A two-dimensional donor with Rashba coupling, in a Zeeman field

In effective atomic units, H = ½p² + 0.25(σ_xp_y − σ_yp_x) − 2σ_z − 1/r, with Pauli matrices σ. Enclose E, the second level with J_z = L_z + σ_z/2 = 1/2, in the 2D continuum.

Bounds are rounded outwards (lower ones down, upper ones up), and each ε up to which W ≥ 0 is proved is rounded down. Gaps and percentages come from the printed numbers.

Without the attraction, H₀ has the lowest band ½p² − √((0.25p_y)² + (0.25p_x)² + 2²). At its minimum the spin lies along the field, and the energy is E₀ = −2.

Giving 0.48p² to the attraction puts its second level in this sector, n = 3/2, at −(2/9)/0.96. Then the band of H₀ − 0.48p² starts at −2. Together, E ≥ −2.2315.

To prove E ≥ ε, show that H − ε has at most one negative eigenvalue. For a share t of the kinetic energy, write H − ε = [t(p² + λ²)/2 − 1/r] + W. The bracket is diagonal in the Sturmians, which are Coulomb functions with the common exponent λ and ⟨1/r⟩ = 1. Its entries are tλn − 1, with n = radial nodes + |m| + ½, so only the first few are negative. If W ≥ 0, then W ≥ WP(PWP)⁻¹PW for any projector P (Aronszajn), and with P on a few Sturmians that leaves a finite matrix.

Now P takes all Sturmians with n ≤ N. The upper bound is Rayleigh–Ritz's in the same shells, with its own λ, and both are checked in interval arithmetic.
N | functions | λ | t | lower | upper | gap/binding | seconds, given λ
3/2 | 3 | 0.7 | 0.95 | −2.2328 | −2.2220 | 0.047 | 0.009
5/2 | 5 | 0.65 | 0.972 | −2.2293 | −2.2264 | 0.013 | 0.01
9/2 | 9 | 1 | 0.45 | −2.22760 | −2.227401 | 8.7e-4 | 0.009
13/2 | 13 | 1.2 | 0.315 | −2.2274598 | −2.2274530 | 3.0e-5 | 0.01
19/2 | 19 | 1.2 | 0.31 | −2.227454542 | −2.227454509 | 1.5e-7 | 0.009
The binding energy obeys 0.227454509 ≤ E₀ − E ≤ 0.227454542, and relative gaps use its lower end. The earlier lower bound falls short of the best upper one by 1.8% (shared kinetic energy).

At N = 13/2 and λ = 1.2, a small t leaves more Sturmians with tλn < 1, and a large t makes W ≥ 0 fail sooner:
t | 1/(tλ) | W ≥ 0 is proved up to ε = | lower
0.03 | 27.8 | −2.0216 | none found
0.08 | 10.4 | −2.0576 | none found
0.2 | 4.17 | −2.1440 | −2.227491
0.315 | 2.65 | −2.2268 | −2.2274598
0.63 | 1.32 | −2.4536 | −2.454

The best Ritz function's moments (uncertified) are ⟨1/r⟩ ≈ 0.453, ⟨r⟩ ≈ 3.42, ⟨σ_xp_y − σ_yp_x⟩ ≈ −0.0425 and ⟨σ_z⟩ ≈ 0.998. The weights of abs(m) = 0 and 1 are 0.9989 and 0.0011.

Other levels, bounded the same way:
sector | level | lower | upper | level − E ≥ | ≤
J_z = −1/2 | 1 | −2.23444 | −2.23443 | −0.00699 | −0.00697
J_z = 3/2 | 1 | −2.22876 | −2.22874 | −0.00131 | −0.00128
J_z = −3/2 | 1 | −2.08268 | −2.08267 | 0.14477 | 0.14479
J_z = 1/2 | 1 | −4.02705 | −4.02704 | −1.79960 | −1.79958

Varying the Zeeman field:
Zeeman field | E₀ | binding at least | at most
0 | −0.03125 | 0.24621 | 0.24622
1 | −1 | 0.23134 | 0.23135
2 | −2 | 0.22745 | 0.22746
4 | −4 | 0.22510 | 0.22511
8 | −8 | 0.22375 | 0.22377